Concavity in a coupling for two electrons on a star with three arms

The bonds ⟨ij⟩ are 1–2, 1–3, 1–4. An up and a down electron hop with amplitude −t, and have energy U on the same site and V on bonded sites. Bound the lowest eigenvalue E(U) over the whole range given, and at its midpoint the ground-state mean O of dH/dU, which is the projector on sharing a site.
  (a) t = 1; V = −2; 0 ≤ U ≤ 4
  (b) t = 1; V = −4; −6 ≤ U ≤ −2
  (c) t = 2; V = −1; −4 ≤ U ≤ 0
  (d) t = 2; V = 2; 1 ≤ U ≤ 5

Bounds are rounded outwards (lower ones down, upper ones up). Percentages come from the rounded numbers as printed.

(a) Let ψ depend on the particles' sites, in the order named. No off-diagonal element is positive, so by Perron–Frobenius some ground state is nonnegative and has every symmetry. Up to the site permutations (2 3 4) and (2 3), and exchanging the electrons, the amplitudes (with their weights) are ψ₁ on [1,1] (1), ψ₂ on [1,2] (6), ψ₃ on [2,2] (3), ψ₄ on [2,3] (6). The weight w counts the configurations that share an amplitude. H is symmetric for the squared norm Σ wψ², and ⟨H⟩ = Σ wψ(Hψ)/Σ wψ². On the amplitudes, H acts as
  (Hψ)₁ = Uψ₁ − 6ψ₂
  (Hψ)₂ = −ψ₁ − 2ψ₂ − ψ₃ − 2ψ₄
  (Hψ)₃ = −2ψ₂ + Uψ₃
  (Hψ)₄ = −2ψ₂

For any positive ψ, the lowest level is a weighted average of the entry-by-entry ratios Hψ/ψ, as the overlap of ψ with that nonnegative ground state shows. So the least ratio is a lower bound (Barta). Barta's bound at the two ends:
  at U = 0, ψ = (30, 23, 10, 10) gives Hψ = (−138, −106, −46, −46) and E ≥ −106/23 ≥ −4.61
  at U = 4, ψ = (3, 4, 1, 2) gives Hψ = (−12, −16, −4, −8) and E ≥ −4
A minimum of linear functions is concave, so in between E lies above the chord through these bounds: E ≥ −4.61 + 0.1525U.

The trial state (14, 15, 5, 7) gives
  E ≤ [−1260 − 5670 − 450 − 1260 + (196 + 75)U]/(196 + 1350 + 75 + 294) = (−8640 + 271U)/1915,
so −4.305 ≤ E(2) ≤ −4.22. The midpoint's ground state is a trial state at both ends, so E(midpoint ± s) ≤ E(midpoint) ± sO. Thus (−4 + 4.22)/2 ≤ O ≤ (−4.22 + 4.61)/2, or 0.110 ≤ O ≤ 0.195. Numerically (uncertified) E(2) ≈ −4.230 and O ≈ 0.144, so the range is 59% of |O|.

(b) Now
  (Hψ)₁ = Uψ₁ − 6ψ₂
  (Hψ)₂ = −ψ₁ − 4ψ₂ − ψ₃ − 2ψ₄
  (Hψ)₃ = −2ψ₂ + Uψ₃
  (Hψ)₄ = −2ψ₂

Barta's bound at the two ends:
  at U = −6, ψ = (33, 12, 11, 3) gives Hψ = (−270, −98, −90, −24) and E ≥ −90/11 ≥ −8.19
  at U = −2, ψ = (54, 40, 18, 13) gives Hψ = (−348, −258, −116, −80) and E ≥ −6.45
The chord gives E ≥ −5.58 + 0.435U.

The trial state (15, 8, 5, 2) gives
  E ≤ [−720 − 2688 − 240 − 192 + (225 + 75)U]/(225 + 384 + 75 + 24) = (−3840 + 300U)/708,
so −7.320 ≤ E(−4) ≤ −7.11. The ends then give (−6.45 + 7.11)/2 ≤ O ≤ (−7.11 + 8.19)/2, or 0.330 ≤ O ≤ 0.540. Numerically E(−4) ≈ −7.123 and O ≈ 0.432, so the range is 49% of |O|.

(c) Now
  (Hψ)₁ = Uψ₁ − 12ψ₂
  (Hψ)₂ = −2ψ₁ − ψ₂ − 2ψ₃ − 4ψ₄
  (Hψ)₃ = −4ψ₂ + Uψ₃
  (Hψ)₄ = −4ψ₂

Barta's bound at the two ends:
  at U = −4, ψ = (59, 25, 20, 11) gives Hψ = (−536, −227, −180, −100) and E ≥ −100/11 ≥ −9.10
  at U = 0, ψ = (21, 13, 7, 7) gives Hψ = (−156, −97, −52, −52) and E ≥ −97/13 ≥ −7.47
The chord gives E ≥ −7.47 + 0.4075U.

The trial state (12, 6, 4, 3) gives
  E ≤ [−864 − 1800 − 288 − 432 + (144 + 48)U]/(144 + 216 + 48 + 54) = (−3384 + 192U)/462,
so −8.285 ≤ E(−2) ≤ −8.15. The ends then give (−7.47 + 8.15)/2 ≤ O ≤ (−8.15 + 9.1)/2, or 0.340 ≤ O ≤ 0.475. Numerically E(−2) ≈ −8.158 and O ≈ 0.405, so the range is 33% of |O|.

(d) Now
  (Hψ)₁ = Uψ₁ − 12ψ₂
  (Hψ)₂ = −2ψ₁ + 2ψ₂ − 2ψ₃ − 4ψ₄
  (Hψ)₃ = −4ψ₂ + Uψ₃
  (Hψ)₄ = −4ψ₂

Barta's bound at the two ends:
  at U = 1, ψ = (56, 31, 19, 22) gives Hψ = (−316, −176, −105, −124) and E ≥ −176/31 ≥ −5.68
  at U = 5, ψ = (42, 34, 14, 29) gives Hψ = (−198, −160, −66, −136) and E ≥ −33/7 ≥ −4.72
The chord gives E ≥ −5.92 + 0.24U.

The trial state (15, 10, 5, 8) gives
  E ≤ [−1800 − 3120 − 600 − 1920 + (225 + 75)U]/(225 + 600 + 75 + 384) = (−7440 + 300U)/1284,
so −5.200 ≤ E(3) ≤ −5.09. The ends then give (−4.72 + 5.09)/2 ≤ O ≤ (−5.09 + 5.68)/2, or 0.185 ≤ O ≤ 0.295. Numerically E(3) ≈ −5.094 and O ≈ 0.232, so the range is 47% of |O|.